Ground state of 13 particles with the Riesz repulsion 1/r² in a hard-walled disc

13 identical classical particles are confined to the disc ρ ≤ 1 in 2 dimensions. Each of the 78 pairs adds v = 1/r², with r the straight-line distance. Enclose the lowest energy E₀ over all configurations.

Bounds, including the cost of any other n, are rounded outwards (lower ones down, upper ones up) after allowing for numerical error, which can move even a round value. Gaps come from the printed bounds, and shares of the gap are rounded so that they add up.

The tangent in r² at r = 1.47 gives v ≥ 0.92554 − 0.21416r² (rounded outwards). All points lie in a ball of squared radius 1, so Σ_pairs r² ≤ 169, and E₀ ≥ 35.9. A regular 13-gon at ρ = 1 has the distances 0.479, 0.929, 1.326, 1.646, 1.87, 1.985. Unrounded, they give v = 4.365, 1.158, 0.5685, 0.3691, 0.2860, 0.2537, so E₀ ≤ 91.01.

The best of 600 numerical descents (one mirror line), with its particles grouped by ρ, and with distances and energies from the unrounded positions:
particles | ρ | azimuths φ (°) | nearest r | Σv within
2 | 0.312 | 58 238 | 0.624 | 2.569
11 | 1 | 0 33 66 99 132 164 196 229 263 296 328 | 0.55 to 0.57 | 55.026
Pairs between rows add 24.320. The total, verified and rounded up, gives E₀ ≤ 81.915.

Let K(x, x′) = Σ_m K_m(ρ, ρ′) cos m(φ − φ′). If each K_m is a positive semidefinite form in a few functions of ρ, then Σ_ij K, with i = j included, is a sum of squares. Subtracting it and sharing the one-body terms among the pairs gives E₀ ≥ 78 min [v − 2K(x, x′) + W(x) + W(x′)] with W = −K(x, x)/12. With functions adapted to the trial configuration above, a semidefinite program picks K at sampled positions, and the minimum is then bounded rigorously on small cells that cover all positions. Its dual, the relaxed optimum, is a pair distribution that no configuration need have. The table gives its (uncertified) particle count and mean ρ in zones cut midway between the rows above. Gaps are relative to 13a|v′(a)| = 83.5, with a = 0.558 the median nearest distance.
functions for m = 0, 1, … | relaxed optimum | lower bound | gap | seconds
3 1 1 1 | 0.01 at 0.32, 12.99 at 1 | 60.8 | 25% | 5.6
4 2 2 1 1 | 1.01 at 0.01, 11.99 at 1 | 69.4 | 15% | 5.7
5 3 3 2 2 1 1 1 1 | 2 at 0.32, 11 at 1 | 81.571 | 0.41% | 7.1
6 5 4 4 3 3 3 2 2 1 1 1 1 | 2.01 at 0.31, 10.99 at 1 | 81.878 | 0.044% | 7.2
8 7 6 6 5 5 4 4 4 3 3 2 2 2 1 1 1 1 | 2.01 at 0.31, 10.99 at 1 | 81.879 | 0.043% | 7.2

A harmonic costs nothing on a thin ring where its own sum vanishes. On the trial's largest row, the unrounded angles give Σ_ij cos m(φ − φ′) = 2×10⁻⁷, 0.01, 7×10⁻⁷, 0.0004, 3×10⁻⁵, 2×10⁻⁵, 0.002, 4×10⁻⁶, 0.28, 2×10⁻⁵, 120.16, 2×10⁻⁵, 0.59, 2×10⁻⁵ for m = 1 to 14. Of the best kernel's gap of 0.036 (with shares from unrounded values), 37% is the trial's Σ_ij K, led by m = 2 (26%) and m = 9 (9%). Passing from sampled positions to whole cells loses 39%, and the rest is pairs above the minimum.

The number n of particles with ρ < 0.65625 is 2 in the trial and 2.01 in the best kernel's relaxed optimum. Once n is fixed, pairs with two, one or no particles there can have separate minima. For n = 2 a new kernel gives 1 × 0.253965 + 22 × 1.107009 + 55 × 1.041322 ≥ 81.880. One more kernel is made for n = 0 to 1 together and one for n = 3 to 13 together (27 s in all), and each n takes the best bound from any kernel, the earlier ones included:
n | E, at least
0 | 89.262
1 | 83.469
2 | 81.880
3 | 83.088
4 | 85.409
5 to 13 | 87.856
Every ground state thus has n = 2, and any other n costs at least 1.1 more. In all, 81.880 ≤ E₀ ≤ 81.915, a gap of 0.042% against the tangent's 55%.